Band bottom of a hexagonal array of dots and antidots with plane group p3m1

A particle in the infinite continuum has H = −∇²/(4π²) + V. The cell is spanned by two unit vectors 120° apart. With centres in fractional coordinates, V = −0.5 in a disc of radius 0.11 centred at (1/3, 2/3); V = 0.5 in a disc of radius 0.22 centred at (0, 0); and V = 0 elsewhere. Bound its least energy E₀.

Bounds are rounded outwards (lower ones down, upper ones up), and each term in a sum's upper bound is rounded up. Percentage widths come from the printed numbers.

The discs fill f = π×0.11²/(√3/2) ≈ 0.043894 and π×0.22²/(√3/2) ≈ 0.175576 of the cell. So ⟨V⟩ ≈ 0.06584, its variance is σ² ≈ 0.050532, and −0.5 ≤ E₀ ≤ 0.0659. Wave vectors are listed in the reciprocal basis, so exp(2πi G·r) is periodic for integers G = (h, j), and |G|² = (4/3)[h² + hj + j²]. The ground state is periodic, and every wave but the constant has kinetic energy t = |G|² ≥ 4/3. Temple's bound is ⟨V⟩ − σ²/(4/3 − 0.5 − ⟨V⟩) ≥ −0.0001. Capping all those t at 4/3 lowers H to 4/3 + V minus 4/3 times the projector on the constant. So E is a lower bound if 4/3 + V − E is positive, with harmonic mean at least 4/3. At E = 0.0284 that mean is 1/(0.043894/(4/3 − 0.5284) + 0.175576/(4/3 + 0.4716) + 0.78053/(4/3 − 0.0284)) ≈ 1.33343.

The Fourier coefficients are V(G) = Σ V f F S, where F = 2J₁(x)/x at x = 2π|G| × radius, and S is the mean of exp(−2πi G·r) over the centres. Let w sum |V(G)|² over a set of equivalent G, so that by Parseval the w total σ². Off the constant, H ≥ t − 0.5, so by the Schur complement any E below 5/6 with Σ w/(t − 0.5 − E) ≤ ⟨V⟩ − E is a lower bound. Try E = 0.0225, with F and w calculated from unrounded values:

G | count | t | x | F | S | w | w/(t − 0.5225) ≤
(1, 0) | 6 | 4/3 | 0.80, 1.60 | 0.922, 0.714 | −0.5 − 0.866i, 1 | 0.033616 | 0.04146
(1, 1) | 6 | 4 | 1.38, 2.76 | 0.779, 0.305 | 1, 1 | 0.000559 | 0.00017
(2, 0) | 6 | 16/3 | 1.60, 3.19 | 0.714, 0.166 | −0.5 + 0.866i, 1 | 0.004108 | 0.00086
(2, 1) | 12 | 28/3 | 2.11, 4.22 | 0.537, −0.069 | −0.5 − 0.866i, 1 | 0.00125 | 0.00015
(3, 0) | 6 | 12 | 2.39, 4.79 | 0.436, −0.124 | 1, 1 | 0.00250 | 0.00022
(2, 2) | 6 | 16 | 2.76, 5.53 | 0.305, −0.123 | 1, 1 | 0.00183 | 0.00012
(3, 1) | 12 | 52/3 | 2.88, 5.75 | 0.266, −0.110 | −0.5 + 0.866i, 1 | 0.000855 | 0.00006
(4, 0) | 6 | 64/3 | 3.19, 6.38 | 0.166, −0.058 | −0.5 − 0.866i, 1 | 0.000125 | 0.00001

The remaining 0.00569, or 11% of σ², has t ≥ 76/3 and adds at most 0.00023. The total, 0.04328, is under ⟨V⟩ − E ≥ 0.04334, so E₀ ≥ 0.0225, which is worse than 0.0284.

Now keep all waves below t = Λ, and write [g] for a function's matrix in them. Schur's bound subtracts ([V²] − [V]²)/(Λ − 0.5 − E) from [V]. Capping the kinetic energy at Λ replaces [V] by [1/(Λ + V − E)]⁻¹ − Λ + E, since a positive g is at least [1/g]⁻¹. Either way, E is a lower bound if t plus that matrix has no eigenvalue below E.

waves | Λ | Ritz (upper) | Schur | capped | width/(⟨V⟩ − E₀) | time
1 | 4/3 | 0.066 | 0.004 | 0.028 | 159% | 3 ms
7 | 4 | 0.0433 | 0.0385 | 0.0389 | 18% | 4 ms
19 | 28/3 | 0.0426 | 0.0410 | 0.0411 | 6.3% | 5 ms
73 | 28 | 0.04195 | 0.04174 | 0.04174 | 0.88% | 18 ms
199 | 76 | 0.041900 | 0.041856 | 0.041857 | 0.18% | 0.1 s
595 | 676/3 | 0.0418901 | 0.0418809 | 0.0418809 | 0.038% | 2.2 s

So 0.0418809 ≤ E₀ ≤ 0.0418901. From 73 waves on, the width falls about as Λ^−1.5. The Ritz state has kinetic energy 0.022, and 6.8% and 11% of its weight in the two sets of discs, which fill 4.4% and 18%.

Second-order perturbation theory has Σw/t ≈ 0.02521 + 0.00014 + 0.00077 + 0.00013 + 0.00021 + 0.00011 + 0.00005 + 0.00001, plus at most 0.00023. Its energy, in [0.0389, 0.0393], is provably too low.

At other strengths:

V scaled by | ⟨V⟩ | capped, one wave | E₀ from 199 waves
−1 | −0.0658 | −0.1092 | [−0.09595, −0.09589]
0.25 | 0.0165 | 0.0141 | [0.01483, 0.01484]
1 | 0.0658 | 0.0284 | [0.041857, 0.041900]
4 | 0.2634 | −0.7955 | [−0.05886, −0.05788]